Boundary terms in a cluster bound for the extended Hubbard model of poly(2,5-cyclopentadienonylene ethynylene)

An infinite chain of C7H2O units is modelled by one π orbital on each of the sites A, B, C, D, E, G, L (carbon); F (carbonyl oxygen). Each cell's bonds, with the far end's cell offset in brackets, are of six types:
  α: G–L, with t = 3
  β: A–B, C–D, with t = 2.6
  γ: E–F, with t = 2.6
  δ: A–E, D–E, with t = 2.2
  ζ: B–C, with t = 2.2
  θ: D–G, L–A(1), with t = 2.2
Coordination numbers are 3 for A, D and E, 2 for B, C, G and L, and 1 for F.

  H = Σ_bonds [−t T_ij + V q_i q_j] + Σ_sites [(U/2) q_i² + ε q_i],

with T_ij = Σ_σ (c†_iσ c_jσ + h.c.) and q_i = n_i − 1. Here V = 1 and U = 5; ε = 0 on A, B, C, D, E, G and L; ε = −2.4 on F. Energies are in eV. There is n = 1 electron per site, and e is the ground-state energy per site.

Take the clusters I = B0 C0 D0 E0 G0 L0 and II = A0 B0 C0 D0 E0 F0, with sites numbered 1 to 6 in that order. Sites are named by position, so B1 is site B of cell 1. Which equalities between the means of equivalent operators raise their lower bound on e most, starting from equal weights?

Bounds are rounded outwards (lower ones down, upper ones up). Gaps and percentages come from the printed numbers.

Averaging a ground state over the lattice's symmetries keeps its energy and gives equivalent terms equal means. The equivalent sites are A ~ D, B ~ C and G ~ L. So if a cluster operator h has the same total coefficient, for each type of term, as one cell of H − μ Σ q_i, then 8e = ⟨h⟩, which is at least the lowest level λ of h over all sectors of particle number and Sᶻ. Each bound has its own best μ, and a cluster's means refer to a mixture of the lowest states of h with the right density. Cluster I has the bonds α 56, β 23, δ 34, ζ 12, θ 35. Cluster II has the bonds β 12 34, γ 56, δ 15 45, ζ 23. Equal weights on all their symmetric copies give
  h on I = −3 T_56 − 2.6 T_23 − 2.2 T_34 − (22/15) T_12 − 4.4 T_35 + 2.5(q_3² + q_5² + q_6²) + (5/3)(q_1² + q_2² + q_4²) + (q_2 q_3 + q_3 q_4 + q_5 q_6) + (2/3) q_1 q_2 + 2 q_3 q_5 − μ[(q_3 + q_5 + q_6) + (2/3)(q_1 + q_2 + q_4)],
  h on II = −1.3(T_12 + T_34) − 2.6 T_56 − 1.1(T_15 + T_45) − (11/15) T_23 + 1.25(q_1² + q_4²) + (5/6)(q_2² + q_3² + q_5²) + 2.5 q_6² + 0.5(q_1 q_2 + q_1 q_5 + q_3 q_4 + q_4 q_5) + q_5 q_6 + (1/3) q_2 q_3 − 2.4 q_6 − μ[q_6 + 0.5(q_1 + q_4) + (1/3)(q_2 + q_3 + q_5)],
and, adding the two λ, e ≥ −2.8027 at μ ≈ −1.60. The largest sector has 400 states. Some of the means that should agree are (uncertified)
  q_3² in I 0.444, q_1² in II 0.369;
  q_1² in I 0.295, q_2² in I 0.365, q_2² in II 0.372;
  q_4² in I 0.288, q_5² in II 0.429;
  q_5² in I 0.424, q_6² in I 0.328;
  T_23 in I 0.877, T_12 in II 1.821;
  q_2 q_3 in I −0.104, q_1 q_2 in II −0.325;
  T_34 in I 1.207, T_15 in II 0.443;
  q_3 q_4 in I −0.158, q_1 q_5 in II −0.034;
  T_12 in I 1.580, T_23 in II 0.425;
  q_1 q_2 in I −0.231, q_2 q_3 in II −0.035;
  q_3 in I −0.041, q_1 in II −0.023;
  q_1 in I −0.016, q_2 in I 0.004, q_2 in II 0.022;
  q_4 in I 0.027, q_5 in II −0.139;
  q_5 in I −0.002, q_6 in I −0.052.

Upper bounds come from trial states. Uncorrelated sites, filled at random so as to minimize just the on-site terms, have energy 0. A Hartree–Fock state (local spins up to 0.12, hardly any net spin) gives e ≤ −2.2348. Matrix-product states of bond dimension 16, 40 and 100 give e ≤ −2.3279, −2.3614 and −2.3648. A gap is the distance from a lower bound to −2.3648, relative to the energy 2.3648 gained over the uncorrelated sites.

If operators O₁ and O₂ are equivalent in the lattice, a multiple of O₁ − O₂ may be added to h, and the best one forces ⟨O₁⟩ = ⟨O₂⟩. Below, operators are averaged over the permutations generated by (1 4)(2 3) in II. We write S_i for the spin at i, X_ij = Σ_σ (c†_iσ c_jσ + h.c.)(n_i,−σ − ½) and Y_ij = Σ_σ (c†_iσ c_jσ + h.c.)(n_i,−σ − n_j,−σ)². For the five types of operator whose means disagree most, among simple ones on up to three orbitals, imposing just the most violated relation gives
  Y_12 in II − Y_23 in I, with mean 1.168: e ≥ −2.6889;
  Y_12 in I − Y_23 in II, with mean 1.164: e ≥ −2.7305;
  T_12 in I − T_23 in II, with mean 1.155: e ≥ −2.7353;
  T_12 in II − T_23 in I, with mean 0.944: e ≥ −2.6979;
  T_25 in II − T_14 in I, with mean 0.773: e ≥ −2.7602.
Each step below makes such trials and keeps the best, reoptimizing all coefficients. An arrow is a translation, and ~ another symmetry.
step | O₁ | O₂ | their sites | ⟨O₁⟩, ⟨O₂⟩ before | both after | lower bound | its rise as a share of the starting gap
1 | Y_12 in II | Y_23 in I | A0 B0 ~ C0 D0 | 1.734, 0.566 | 0.985 | −2.6889 | 26%
2 | S_2·S_4 in I | S_1·S_4 in I | C0 E0 ~ B0 E0 | 0.084, −0.379 | 0.007 | −2.6407 | 11%
3 | T_25 in II | T_14 in I | B0 E0 → B0 E0 | 0.120, −0.421 | 0.004 | −2.6263 | 3.3%
4 | q_5² in II | q_4² in I | E0 → E0 | 0.440, 0.116 | 0.394 | −2.5867 | 9.0%
5 | q_2² T_34 in II | q_1² T_23 in I | B0 C0 D0 → B0 C0 D0 | 0.465, 0.127 | 0.259 | −2.5707 | 3.7%
6 | q_3² in I | q_1² in II | D0 ~ A0 | 0.456, 0.209 | 0.423 | −2.5396 | 7.1%
7 | T_24 in I | T_14 in I | C0 E0 ~ B0 E0 | 0.281, −0.177 | −0.061 | −2.5303 | 2.1%
8 | T_34 in I | T_15 in II | D0 E0 ~ A0 E0 | 0.887, 0.570 | 0.687 | −2.5222 | 1.8%
9 | T_13 in I | T_13 in II | B0 D0 ~ A0 C0 | 0.146, −0.176 | −0.008 | −2.5147 | 1.7%
10 | Y_12 in I | Y_23 in II | B0 C0 → B0 C0 | 0.869, 0.587 | 0.700 | −2.5113 | 0.8%
11 | X_12 in II | X_32 in I | A0 B0 ~ D0 C0 | 0.132, 0.008 | 0.031 | −2.5088 | 0.6%
12 | q_2 q_5 in II | q_1 q_4 in I | B0 E0 → B0 E0 | 0.009, −0.108 | 0.007 | −2.5071 | 0.4%
13 | q_5² in I | q_6² in I | G0 ~ L0 | 0.413, 0.329 | 0.396 | −2.4982 | 2.0%
14 | q_5 T_12 in II | q_4 T_23 in I | E0 A0 B0 ~ E0 C0 D0 | −0.186, −0.339 | −0.190 | −2.4975 | 0.2%
15 | q_2 in I | q_1 in I | C0 ~ B0 | 0.015, −0.107 | −0.020 | −2.4962 | 0.3%

Steps 1, 2, 3, 5, 7, 9, 10, 11, 12 and 14 bring in operators that h did not contain. Rounded to three decimals, the final certificate, at μ = −0.384, adds to h
  0.87(Y_12 in II − Y_23 in I) + 0.084(S_2·S_4 in I − S_1·S_4 in I) + 0.302(T_25 in II − T_14 in I) + 1.657(q_5² in II − q_4² in I) + 0.999(q_2² T_34 in II − q_1² T_23 in I) + 2.364(q_3² in I − q_1² in II) + 0.235(T_24 in I − T_14 in I) + 0.618(T_34 in I − T_15 in II) + 0.306(T_13 in I − T_13 in II) + 0.198(Y_12 in I − Y_23 in II) + 0.239(X_12 in II − X_32 in I) + 0.179(q_2 q_5 in II − q_1 q_4 in I) + 1.676(q_5² in I − q_6² in I) + 0.109(q_5 T_12 in II − q_4 T_23 in I) + 0.163(q_2 in I − q_1 in I).
With 0, 1, 2, … electrons the lowest levels are about 16.77, 3.57, −6.12, −9.94, −12.431, −12.431, −12.432, −12.430, −12.430, −9.04, −4.29, 6.40, 20.61 on I; 11.55, 3.63, −1.91, −4.59, −7.16, −7.539, −7.539, −7.538, −7.11, −4.82, −2.12, 2.23, 9.06 on II. The proved minima give e ≥ [−12.4318 − 7.5391]/8 ≥ −2.4964. A separate certificate, not shown, has less rounded coefficients, and its own minima over all particle numbers give −2.4962.

Optimizing the weights of H's terms imposes 16 relations and gives −2.5604. Whole families, with P_ij = c†_i↑ c†_i↓ c_j↓ c_j↑ + h.c., S_ij = ½ c†_i σ c_j + h.c. (σ being the Pauli matrices) and R_kij = c†_k↑ c†_k↓ (c_i↓ c_j↑ + c_j↓ c_i↑) + h.c., add to that:
family | more relations | lower bound | share of that gap closed
+ T_ij | 3 | −2.4901 | 36%
+ q_k² T_ij | 12 | −2.4991 | 31%
+ S_k·S_ij | 12 | −2.5102 | 26%
+ Y_ij | 6 | −2.5188 | 21%
+ R_kij | 12 | −2.5264 | 17%
+ q_k T_ij | 12 | −2.5275 | 17%
+ q_k² S_i·S_j | 12 | −2.5353 | 13%
+ S_i·S_j | 6 | −2.5375 | 12%
+ P_ij | 6 | −2.5486 | 6.0%
+ q_i q_j | 3 | −2.5486 | 6.0%
+ q_i² q_j² | 6 | −2.5537 | 3.4%
+ X_ij | 13 | −2.5539 | 3.3%
+ q_k S_i·S_j | 12 | −2.5581 | 1.2%
+ q_i q_j² | 13 | −2.5587 | 0.9%
+ q_k q_i q_j | 4 | −2.5600 | 0.2%
+ the families on up to two orbitals together | 56 | −2.4788 | 42%
+ the families on up to three orbitals together | 132 | −2.4753 | 44%
The first eight families' largest mismatches at the optimized weights are T_25 in II 0.121 against T_14 in I −1.406; q_1² T_35 in II 0.038 against q_3² T_14 in I −0.552; S_1·S_24 in I 0.305 against S_2·S_35 in II −0.030; Y_25 in II 0.059 against Y_14 in I −1.091; R_235 in II 0.032 against R_124 in I −0.324; q_1 T_24 in I 0.293 against q_2 T_35 in II −0.017; q_1² S_3·S_5 in II 0.005 against q_3² S_1·S_4 in I −0.106; S_2·S_4 in I 0.031 against S_1·S_4 in I −0.278.
The last row took 12 s from a warm start, and the 15 chosen relations reach 94% of its gain over their starting point.

The gap 0.1105 of the best bound splits among the terms of H by the difference of their uncertified means:
term | coefficient per site | mean in the bound | in the best trial state | part of the gap
q_i² on A and D | 0.625 | 0.4022 | 0.3860 | −0.010
q_i² on B and C | 0.625 | 0.3673 | 0.3654 | −0.001
q_i² on E | 0.3125 | 0.4084 | 0.4055 | −0.001
q_i² on F | 0.3125 | 0.3774 | 0.3641 | −0.004
q_i on F | −0.3 | 0.2038 | 0.1738 | 0.009
q_i² on G and L | 0.625 | 0.3951 | 0.3804 | −0.009
T_ij on α bonds | −0.375 | 1.5360 | 1.6403 | −0.039
q_i q_j on α bonds | 0.125 | −0.2456 | −0.2669 | −0.003
T_ij on β bonds | −0.65 | 1.3251 | 1.5291 | −0.133
q_i q_j on β bonds | 0.25 | −0.1877 | −0.2296 | −0.010
T_ij on γ bonds | −0.325 | 1.6276 | 1.6778 | −0.016
q_i q_j on γ bonds | 0.125 | −0.2908 | −0.3041 | −0.002
T_ij on δ bonds | −0.55 | 0.6507 | 0.5756 | 0.041
q_i q_j on δ bonds | 0.25 | −0.0691 | −0.0591 | 0.003
T_ij on ζ bonds | −0.275 | 1.0404 | 0.7585 | 0.078
q_i q_j on ζ bonds | 0.125 | −0.1302 | −0.0798 | 0.006
T_ij on θ bonds | −0.55 | 1.0824 | 0.7425 | 0.187
q_i q_j on θ bonds | 0.25 | −0.1378 | −0.0767 | 0.015

Result: −2.4753 ≤ e ≤ −2.3648 eV, a gap of 4.7%. The lower bound comes from adding the families on up to three orbitals together, by a separate certificate that is not shown. The best mean-field energy found, −2.2348, is too high by 0.1300 to 0.2405.